Lowest energy at 3 flux quanta per cell in an oblique lattice with plane group p2

A spinless charge in the infinite plane has H = (−i∇ − A)² + V, with

V = 0.1 C₁ − 0.05 C₂
C₁ = cos x
C₂ = cos(x + y)

The coordinates are the phases bᵢ·r of the cell's reciprocal basis, so ∇² = ∂x² + 0.5∂x∂y + 2∂y², with energies in units of ħ²b₁²/2m. Reciprocal vectors G = (h, j) have integer entries, and |G|² = h² + 0.5hj + 2j². Lengths are in units of 1/b₁. The field B = curl A is uniform, and B times the cell's area is 2π × 3. Bound the bottom E₀ of the spectrum.

Bounds are rounded outwards (lower ones down, upper ones up) unless marked ≈, and the factors exp(−X/2) and √(1 − exp(−X)) below are rounded up. Percentages come from the printed numbers.

The cell's area is 4π²/√1.9375, so B ≈ 0.66460292, and without V the Landau levels are (2n + 1)B. Term by term, V ≥ v = −(0.1×1 + 0.05×1) = −0.15. Hence E₀ ≥ B + v ≥ 0.5146. By the diamagnetic inequality, E₀ is also at least its value with no field, which plane waves put above −0.0054. To mix the two, let K = (−i∇ − A)² ≥ B and write H = 0.9K + (0.1K + V). The bracket is at least the bottom of −0.1∇² + V, which plane waves put above −0.0419. So E₀ ≥ 0.9B − 0.0419 ≥ 0.5562, better than either.

Let P project on the lowest Landau level. It turns a wave exp(iG·r) into exp(−X/2) times a unitary, with X = |G|²/2B. These are the waves of V and V²:

wave | G² | sum of coefficients' sizes ≤ | X | exp(−X/2) ≤
C₁ | 1 | 1 | 0.752 | 0.687
C₂ | 3.5 | 1 | 2.63 | 0.269
C₃ = cos y | 2 | 1 | 1.505 | 0.472
C₄ = cos 2x | 4 | 1 | 3.01 | 0.223
C₅ = cos(2x + y) | 7 | 1 | 5.27 | 0.072
C₆ = cos(2x + 2y) | 14 | 1 | 10.5 | 0.006

So ‖PVP‖ ≤ 0.1×0.687 + 0.05×0.269 = 0.08215. Each wave leaks out of the level with amplitude √(1 − exp(−X)), so the squared coupling to higher levels is at most (0.1×0.728 + 0.05×0.964)² ≤ 0.0147. It's also at most ‖PV²P‖, and
V² = 0.00625 − 0.005 C₃ + 0.005 C₄ − 0.005 C₅ + 0.00125 C₆
makes that at most 0.00625 + 0.005×0.472 + 0.005×0.223 + 0.005×0.072 + 0.00125×0.006 ≤ 0.0101. The two blocks of H are at least B − 0.08215 ≥ 0.58245 and 3B + v ≥ 1.84380. The 2×2 matrix with that diagonal and squared coupling 0.0101 gives E₀ ≥ 0.5744, the best so far. From above, the level's Gaussian state damps each wave by exp(−X). Centred at (1, 1)π, where C₁ ≈ −1.00 and C₂ ≈ 1.00, it gives E₀ ≤ 0.6139.

The unitaries for (1, 0) and (0, 1) commute up to exp(±2πi × 1/3), so they reduce to 3×3 clock and shift matrices, times phases exp(iθ₁) and exp(iθ₂). Now let P keep N levels. At each θ, Ritz's method gives an upper bound. Any E < (2N + 1)B + v is a lower one if no eigenvalue falls below it on subtracting [PV²P − (PVP)²]/[(2N + 1)B + v − E] (Schur). The best state's energy is stationary in θ, so a grid of half-spacing δ misses it by at most ½Σ|V(G)|(|h| + |j|)²δ² ≈ 0.150δ², an allowance that the lower bounds include.

N | (2N + 1)B + v | E₀ ≥ | E₀ ≤ | width/(B − E₀) | allowance for θ | time
1 | 1.84 | 0.5928 | 0.5951 | 3.3% | 5.6×10⁻⁵ | 0.2 s
2 | 3.17 | 0.59386 | 0.59479 | 1.3% | 6.3×10⁻⁶ | 0.3 s
4 | 5.83 | 0.594013 | 0.594103 | 0.13% | 6.3×10⁻⁶ | 0.5 s
8 | 11.15 | 0.5940232 | 0.5940303 | 0.010% | 6.3×10⁻⁶ | 0.6 s

So 0.5940232 ≤ E₀ ≤ 0.5940303, and the lattice lowers the energy by between 0.0705726 and 0.0705798. The lowest level's upper bound alone finds 98% of the proved 0.0705726. At other fields:

flux quanta | B | E₀ | B − E₀
0 | 0 | [−0.0054, −0.0053] | [0.0053, 0.0054]
2 | 0.44307 | [0.3840, 0.3842] | [0.0588, 0.0591]
3 | 0.66460292 | [0.5940232, 0.5940303] | [0.0705726, 0.0705798]
6 | 1.32921 | [1.2385, 1.2387] | [0.0905, 0.0908]